Weighted clusters for the spin-1/2 Heisenberg model on a bond-depleted square lattice, J = (1, 0.5)

Spins 1/2 sit on an infinite square lattice with 1/4 of its bonds removed. Its 2D cell has eight sites (A1 to A4, B1 to B4), and A3(1,0) is A3 shifted by (1,0) cells. Each cell's twelve bonds form two symmetry classes:
class 1, J₁ = 1: A1–B1, A1–B4, A2–B2, A2–B3, A3–B2, A3–B3, A4–B1, A4–B4 (making squares)
class 2, J₂ = 0.5: A1–A2, A1–A3(1,0), A2–A4(0,1), A3–A4(−1,1) (making squares)
H = Σ J Sᵢ·Sⱼ counts each bond once, with ħ = 1. Bound the ground-state energy per site, e.

Bounds are rounded outwards (lower ones down, upper ones up). Gaps and percentages come from the printed numbers.

Let c₁, c₂ be the means of ⟨S·S⟩ over each class. Then e = c₁ + 0.25 c₂. Adding angular momenta shows 2c₁ ≥ −1 on a two-arm star (A1, B1, B4) and 2c₁ + c₂ ≥ −5/4 on a three-arm star (A1, A2, B1, B4). Multiplying by 0.25 and 0.25 and summing gives e ≥ −0.5625.

Any state bounds e from above. These repeat a unit along the given cell vectors, perhaps with commuting or disjoint gates on top, so that interval arithmetic can evaluate them on the infinite lattice.
optimized unit | repeated by | e ≤
eight unentangled spins | (1,0) (0,1) | −0.3125 + 10⁻⁶
eight spins with 12 commuting gates exp(−iθSᶻSᶻ), one a bond, in local axes | (1,0) (0,1) | −0.4472
one 16-site cluster | (1,1) (1,−1) | −0.5051
one 16-site cluster joined by two 4-site gates | (1,1) (1,−1) | −0.5052

For Anderson's cluster bound, spread one cell's total couplings, 8 for c₁ and 2 for c₂, over the matching terms in a cluster, to make an operator W. Averaged over its symmetry copies, ⟨W⟩ = 8e in the ground state, so e ≥ λ/8 for its lowest eigenvalue λ. The weights can be tuned, and other terms added with weights that cancel over equivalent places, since neither changes that average. These are six of 50 clusters tried with tuned weights, each the best trade-off of bound and simplicity in its size range, except IV, picked as a weaker contrast:
I, A1 with its four neighbours: A1, A2, A3(1,0), B1, B4
II, a class-1 square with its four neighbours: A1, B1, A4, B4, A2, A2(0,−1), A3(1,0), A3(1,−1)
III, a class-2 bond with its six neighbours and two further sites: A1, A2, A3(1,0), A4(0,1), B1, B2, B3, B4, A3, A4
IV, a class-2 square with its eight neighbours: A1, A2, A4(0,1), A3(1,0), B1, B2, B3, B4, B1(0,1), B2(1,0), B3(1,0), B4(0,1)
V, A1 with its four neighbours and eight further sites: A1, A2, A3(1,0), A4(0,1), B1, B4, A4, B2, B2(1,0), B3, B3(1,0), A3, A2(1,0)
VI, a class-2 square with its eight neighbours and four further sites: A1, A2, A4(0,1), A3(1,0), B1, B2, B3, B4, B1(0,1), B2(1,0), B3(1,0), B4(0,1), A3, A4, A1(0,1), A2(1,0)

The table has certified lower bounds on e, with the number of free weights in brackets. The gap is from a row's best bound to the best trial state's energy, relative to that energy's magnitude, 0.5052.
cluster | sites | bonds by class | equal weights | tuned weights | added pair terms | added four-site terms | gap | seconds
I | 5 | 2+2 | −0.5326 | none free | none free | none free | 5.4% | <0.1
II | 8 | 4+4 | −0.5182 | none free | none free | none free | 2.6% | 0.1
III | 10 | 8+4 | −0.5585 | −0.5158 (5) | −0.5147 (9) | −0.5143 (57) | 1.8% | 1
IV | 12 | 8+4 | −0.5249 | none free | none free | none free | 3.9% | 0.1
V | 13 | 12+4 | −0.5264 | −0.5148 (6) | −0.5135 (23) | not run | 1.6% | 3
VI | 16 | 16+4 | −0.5225 | −0.5134 (1) | none free | not run | 1.6% | 16
On VI, tuned weights close 53% of the gap from −0.5225 and added pair terms none. The 10 sites of III beat the 12 of IV by 0.0106.

Number the sites of III from 1 to 10. Each row's terms share its weight evenly.
for | terms | equal weight | mean in a ground state of that W | tuned weight
c₁ | 1–5, 2–6 | 2 | −0.479 | 3.35
c₁ | 1–8, 2–7 | 2 | −0.479 | 3.35
c₁ | 5–10, 6–9 | 2 | −0.499 | 0.65
c₁ | 7–9, 8–10 | 2 | −0.499 | 0.65
c₂ | 1–2 | 0.5 | −0.105 | 1.14
c₂ | 1–3, 2–4 | 1 | −0.152 | 0.89
c₂ | 3–4 | 0.5 | −0.701 | −0.03
Equal weights let c₂ be −0.701 on 3–4 but −0.105 on the equivalent 1–2. Tuning gives these two terms the weights −0.030 and 1.1, and both means become −0.135 in a mixture of the tuned W's lowest states. For total Sᶻ = 0, 1, 2, 3, 4, W's lowest levels are −4.1264, −4.1264, −3.7583, −3.2899, −1.0958, and no other sector goes below the least of them. With these rounded weights, interval Cholesky factorization proves W ≥ −4.1265, so e ≥ −0.5159. The table's −0.5158 comes from a separate certificate, with the weights tuned to seven decimals.

That optimum still tells apart operators that the lattice makes equivalent. Added terms equalize the set below, the best of up to four tried, using one of the four further free weights.
added terms | mean beforehand | weight
S·S on 1–9, 2–10 | −0.083 | 0.22
S·S on 3–10, 4–9 | −0.163 | −0.22
The seven earlier weights are now 3.49, 3.49, 0.51, 0.51, 0.98, 1.04, −0.02. With this rounding, W ≥ −4.1177, so e ≥ −0.5148, a gain of 0.0011. The table's −0.5147 comes from a separate certificate, with all nine free weights tuned to seven decimals.

The best lower bound is the table's entry for VI with tuned weights, whose certificate isn't printed. So −0.5134 ≤ e ≤ −0.5052, which is 0.1927 to 0.2009 below the unentangled state's −0.3125. Quantum Monte Carlo on 800 sites at temperature 1/40 gives an uncertified −0.5104 ± 0.0001, 37% of the way from the lower bound to the upper.
uncertified mean | optimum of cluster VI | best trial state | difference × coefficient in e
c₁ | −0.4850 | −0.4939 | −0.0089
c₂ | −0.1133 | −0.0457 | 0.0169
The last column adds up to 0.0080, which differs from cluster VI's gap of 0.0082 owing to rounding.

Retuning cluster V, without added terms, at other values of J₂ gives these bounds, beside its uncertified means:
J₂ | e ≥ | c₁ | c₂
−0.1 | −0.5006 | −0.50 | 0.02
0.1 | −0.5006 | −0.50 | −0.02
0.3 | −0.5051 | −0.49 | −0.07
0.7 | −0.5302 | −0.47 | −0.18
0.9 | −0.5512 | −0.45 | −0.23
1.3 | −0.6057 | −0.41 | −0.30
Used as a trial state at another J₂, the original ground state has energy e + (0.5 c₂)(J₂ − 0.5), which can't be below that row's bound. Since e ≤ −0.5052, J₂ = 0.9 gives c₂ ≥ (−0.5512 + 0.5052)/0.2 ≥ −0.230 and J₂ = 0.1 gives c₂ ≤ (−0.5006 + 0.5052)/(−0.2) ≤ −0.023.